Closed-form bounds for a 14-site piece of the square lattice in the Hubbard model

The sites, with one orbital each, lie on a square grid:

 1   2   3   4
 5   6   7   8   9
10  11  12
13  14

The 19 nearest-neighbour bonds are 1–2–3–4, 5–6–7–8–9, 10–11–12, 13–14, 1–5, 2–6, 3–7, 4–8, 5–10, 6–11, 7–12, 10–13 and 11–14. The Hamiltonian is H = −t Σ hᵢⱼ + U Σ nᵢ↑nᵢ↓, where hᵢⱼ = Σσ (c†ᵢσ cⱼσ + h.c.) hops along a bond. Here t = 1 and U = 12, so energies are in units of t.

We bracket E₀, the lowest energy of this finite lattice model with 14 electrons, from the bond graph and its spectrum. Working figures are rounded, while bounds come from interval arithmetic.

Bounds are rounded outwards (lower ones down, upper ones up), and working figures to the nearest. Gaps and percentages come from the printed bounds, and a percentage after “at least” is rounded down.

The graph is bipartite, with the seven sites 1, 3, 6, 8, 10, 12 and 14 on one sublattice and seven on the other, so by Lieb's theorem the ground state has spin 0. Its adjacency matrix A has two zero eigenvalues, and the others are ±x, where y = x² solves y⁶ − 19y⁵ + 121y⁴ − 323y³ + 364y² − 152y + 12 = 0. So x = 3.04426, 2.18990, 1.67629, 1.13708, 0.85583 and 0.31854. Dropping the repulsion gives E₀ ≥ −2Σx ≥ −18.444.

Langer and Mattis's bound splits H − 42 by spin, into two copies of Tσ + 3Σsᵢ(nᵢσ − ½), where Tσ is one spin's hopping and sᵢ = 2nᵢ,−σ − 1 = ±1 is conserved. With s the diagonal matrix of those signs, each is at least −½tr√(A² + 9 − 3(As + sA)). Changing sign on one sublattice reverses only the last term, so by concavity it can be dropped:
E₀ ≥ 42 − tr√(A² + 9) ≈ 42 − 2(4.2741 + 3.7143 + 3.4366 + 3.2083 + 3.1197 + 3.0169) − 2×3 = −5.5398, and the certified bound is E₀ ≥ −5.540.

Counting closed walks avoids the eigenvalues. From tr A² = 38, Jensen's inequality gives E₀ ≥ 42 − 14√(19/7 + 9) ≥ −5.917. The graph has 19 bonds, 38 two-bond paths, 76 three-bond paths, 17 three-armed stars, six 4-cycles, 29 tailed 4-cycles and six 6-cycles, so tr A⁴ = 2×19 + 4×38 + 8×6 = 238 and tr A⁶ = 2×19 + 12×38 + 6×76 + 12×17 + 48×6 + 12×29 + 12×6 = 1862. The Gauss rule with these moments of y = x² has nodes at the roots of 59y² − 532y + 441, 0.9235 and 8.0934, with weights 10.5034 and 3.4966. It can only overestimate √(y + 9), whose fourth derivative is negative, so E₀ ≥ −5.544, which recovers 99% of the 0.377 that Jensen lost.

For upper bounds, let the two spins fill the negative levels of −A with opposite staggered potentials ±Δ. At Δ = 5.8, with ω = √(x² + Δ²), each eigenvalue ±x contributes −x²/ω to the hopping energy and Δ/ω to the total staggered moment.

x | eigenvalues | ω | x²/ω | Δ/ω
3.04426 | 2 | 6.55038 | 1.41481 | 0.88544
2.18990 | 2 | 6.19965 | 0.77354 | 0.93554
1.67629 | 2 | 6.03738 | 0.46543 | 0.96068
1.13708 | 2 | 5.91041 | 0.21876 | 0.98132
0.85583 | 2 | 5.86280 | 0.12493 | 0.98929
0.31854 | 2 | 5.80874 | 0.01747 | 0.99850
0.00000 | 2 | 5.80000 | 0.00000 | 1.00000

The hopping energy is −6.02988, and the moment per site is m = 0.964396. Each site's double occupancy is (1 − mᵢ²)/4, and uneven moments only lower the total, so this spin-density wave's repulsion is at most 42(1 − m²) ≈ 2.93749, and E₀ ≤ −3.092. A self-consistent unrestricted determinant reaches −3.097, with |n↑ − n↓| = 0.99 (9), 0.97 (1, 4, 12, 13, 14), 0.96 (2, 3, 5, 8, 10) and 0.95 (6, 7, 11) on the sites in brackets.

A product of singlets puts the two-electron ground state on 1–5, 2–6, 3–4, 7–12, 8–9, 10–13 and 11–14 (6 − √40 = −0.32456 each). The other 12 bonds average to zero, so E₀ ≤ −2.271.

With the unrestricted determinant, −5.540 ≤ E₀ ≤ −3.097, a gap of 79% of that state's binding energy from separate sites. A matrix-product state of bond dimension 200 reaches −3.864, so at least 31% of that gap is on the upper side. Redoing the closed-form constructions at other U gives:

U | E₀ ≥ | ≤ spin-density wave | ≤ product of singlets | gap to the best of these
0.5 | −17.045 | −16.740 | −12.358 | 1.8%
1 | −15.829 | −15.072 | −10.930 | 5.0%
2 | −13.814 | −12.064 | −8.652 | 15%
4 | −10.888 | −8.006 | −5.798 | 36%
8 | −7.439 | −4.512 | −3.304 | 65%
16 | −4.372 | −2.342 | −1.723 | 87%